Local energies for Rydberg atoms with blockade on a graph of seven sites and nine bonds

The bonds ⟨ij⟩ are 1–2, 2–3, 2–4, 2–5, 2–6, 2–7, 5–6, 5–7, 6–7. Each atom is 0 or 1 (excited, at energy δ), and bonded atoms are never both excited. Each allowed flip has amplitude −g. Enclose the lowest eigenvalue E₀ for
  (a) g = 2; δ = −2 on sites 1, 3, 4 and −3 elsewhere
  (b) g = 1; δ = −6 on site 2 and −1 elsewhere
  (c) g = 3 on site 2 and 1 elsewhere; δ = 1 on site 2, −3 on sites 1, 3, 4 and 0 elsewhere

Bounds are rounded outwards (lower ones down, upper ones up). Percentages come from the rounded numbers as printed.

(a) No off-diagonal element is positive, so by Perron–Frobenius some ground state is nonnegative and has every symmetry. Up to the site permutations (1 3 4), (1 3), (5 6) and (5 7), the amplitudes (with their weights) are ψ₁ on 0000000 (1), ψ₂ on 1000000 (3), ψ₃ on 0100000 (1), ψ₄ on 0000100 (3), ψ₅ on 1010000 (3), ψ₆ on 1000100 (9), ψ₇ on 1011000 (1), ψ₈ on 1010100 (9), ψ₉ on 1011100 (3). The weight w counts the configurations that share an amplitude. H is symmetric for the squared norm Σ wψ², and ⟨H⟩ = Σ wψ(Hψ)/Σ wψ². On the amplitudes, H acts as
  (Hψ)₁ = −6ψ₂ − 2ψ₃ − 6ψ₄
  (Hψ)₂ = −2ψ₁ − 2ψ₂ − 4ψ₅ − 6ψ₆
  (Hψ)₃ = −2ψ₁ − 3ψ₃
  (Hψ)₄ = −2ψ₁ − 3ψ₄ − 6ψ₆
  (Hψ)₅ = −4ψ₂ − 4ψ₅ − 2ψ₇ − 6ψ₈
  (Hψ)₆ = −2ψ₂ − 2ψ₄ − 5ψ₆ − 4ψ₈
  (Hψ)₇ = −6ψ₅ − 6ψ₇ − 6ψ₉
  (Hψ)₈ = −2ψ₅ − 4ψ₆ − 7ψ₈ − 2ψ₉
  (Hψ)₉ = −2ψ₇ − 6ψ₈ − 9ψ₉
The row sums are −14, −14, −5, −11, −16, −13, −18, −15, −17, so E₀ ≥ −18 (Gershgorin).

For any positive ψ, the lowest level is a weighted average of the entry-by-entry ratios Hψ/ψ, as the overlap of ψ with that nonnegative ground state shows. So the least ratio is a lower bound (Barta), while ⟨H⟩ is an upper bound. ψ = (2, 2, 1, 2, 3, 2, 5, 3, 4) gives Hψ = (−26, −32, −7, −22, −48, −30, −72, −43, −64), with ratios of about −13, −16, −7, −11, −16, −15, −14.4, −14.33, −16. The least gives E₀ ≥ −16, and ⟨H⟩ = (−52 − 192 − 7 − 132 − 432 − 540 − 360 − 1161 − 768)/(4 + 12 + 1 + 12 + 27 + 36 + 25 + 81 + 48) = −1822/123 ≤ −14.8130.

ψ = (6, 8, 1, 5, 13, 7, 20, 11, 17) gives Hψ = (−80, −122, −15, −69, −190, −105, −300, −165, −259), with ratios of about −13.33, −15.25, −15, −13.8, −14.62, −15, −15, −15, −15.24. The least gives E₀ ≥ −61/4 = −15.25, and ⟨H⟩ = (−480 − 2928 − 15 − 1035 − 7410 − 6615 − 6000 − 16335 − 13209)/(36 + 192 + 1 + 75 + 507 + 441 + 400 + 1089 + 867) ≤ −14.9742.

Hence −15.25 ≤ E₀ ≤ −14.9742, a gap of 4.6% of the trial energy's depth below the best unsymmetrized configuration (at −9). Numerically (uncertified) E₀ ≈ −14.9853, so the lower bound has 96% of the slack.

(b) Now
  (Hψ)₁ = −3ψ₂ − ψ₃ − 3ψ₄
  (Hψ)₂ = −ψ₁ − ψ₂ − 2ψ₅ − 3ψ₆
  (Hψ)₃ = −ψ₁ − 6ψ₃
  (Hψ)₄ = −ψ₁ − ψ₄ − 3ψ₆
  (Hψ)₅ = −2ψ₂ − 2ψ₅ − ψ₇ − 3ψ₈
  (Hψ)₆ = −ψ₂ − ψ₄ − 2ψ₆ − 2ψ₈
  (Hψ)₇ = −3ψ₅ − 3ψ₇ − 3ψ₉
  (Hψ)₈ = −ψ₅ − 2ψ₆ − 3ψ₈ − ψ₉
  (Hψ)₉ = −ψ₇ − 3ψ₈ − 4ψ₉
The row sums are −7, −7, −7, −5, −8, −6, −9, −7, −8, so E₀ ≥ −9.

ψ = (3, 3, 2, 2, 4, 2, 6, 3, 5) gives Hψ = (−17, −20, −15, −11, −29, −15, −45, −22, −35), with ratios of about −5.67, −6.67, −7.5, −5.5, −7.25, −7.5, −7.5, −7.33, −7. The least gives E₀ ≥ −15/2 = −7.5, and ⟨H⟩ = (−51 − 180 − 30 − 66 − 348 − 270 − 270 − 594 − 525)/(9 + 27 + 4 + 12 + 48 + 36 + 36 + 81 + 75) = −1167/164 ≤ −7.1158.

ψ = (6, 8, 5, 4, 12, 6, 19, 9, 14) gives Hψ = (−41, −56, −36, −28, −86, −42, −135, −65, −102), with ratios of about −6.83, −7, −7.2, −7, −7.17, −7, −7.11, −7.22, −7.29. The least gives E₀ ≥ −51/7 ≥ −7.2858, and ⟨H⟩ = (−246 − 1344 − 180 − 336 − 3096 − 2268 − 2565 − 5265 − 4284)/(36 + 192 + 25 + 48 + 432 + 324 + 361 + 729 + 588) ≤ −7.1605.

Hence −7.2858 ≤ E₀ ≤ −7.1605, a gap of 11% of the trial energy's depth below the best unsymmetrized configuration (at −6). Numerically E₀ ≈ −7.1645, so the lower bound has 97% of the slack.

(c) Now
  (Hψ)₁ = −3ψ₂ − 3ψ₃ − 3ψ₄
  (Hψ)₂ = −ψ₁ − 3ψ₂ − 2ψ₅ − 3ψ₆
  (Hψ)₃ = −3ψ₁ + ψ₃
  (Hψ)₄ = −ψ₁ − 3ψ₆
  (Hψ)₅ = −2ψ₂ − 6ψ₅ − ψ₇ − 3ψ₈
  (Hψ)₆ = −ψ₂ − ψ₄ − 3ψ₆ − 2ψ₈
  (Hψ)₇ = −3ψ₅ − 9ψ₇ − 3ψ₉
  (Hψ)₈ = −ψ₅ − 2ψ₆ − 6ψ₈ − ψ₉
  (Hψ)₉ = −ψ₇ − 3ψ₈ − 9ψ₉
The row sums are −9, −9, −2, −4, −12, −7, −15, −10, −13, so E₀ ≥ −15.

ψ = (1, 1, 1, 1, 2, 1, 4, 1, 2) gives Hψ = (−9, −11, −2, −4, −21, −7, −48, −12, −25), with ratios −9, −11, −2, −4, −10.5, −7, −12, −12, −12.5. The least gives E₀ ≥ −25/2 = −12.5, and ⟨H⟩ = (−9 − 33 − 2 − 12 − 126 − 63 − 192 − 108 − 150)/(1 + 3 + 1 + 3 + 12 + 9 + 16 + 9 + 12) = −695/66 ≤ −10.5303.

ψ = (2, 3, 1, 1, 7, 2, 19, 4, 11) gives Hψ = (−15, −31, −5, −8, −79, −18, −225, −46, −130), with ratios of about −7.5, −10.33, −5, −8, −11.29, −9, −11.84, −11.5, −11.82. The least gives E₀ ≥ −225/19 ≥ −11.8422, and ⟨H⟩ = (−30 − 279 − 5 − 24 − 1659 − 324 − 4275 − 1656 − 4290)/(4 + 27 + 1 + 3 + 147 + 36 + 361 + 144 + 363) = −6271/543 ≤ −11.5488.

Hence −11.8422 ≤ E₀ ≤ −11.5488, a gap of 12% of the trial energy's depth below the best unsymmetrized configuration (at −9). Numerically E₀ ≈ −11.6406, so the lower bound has 69% of the slack.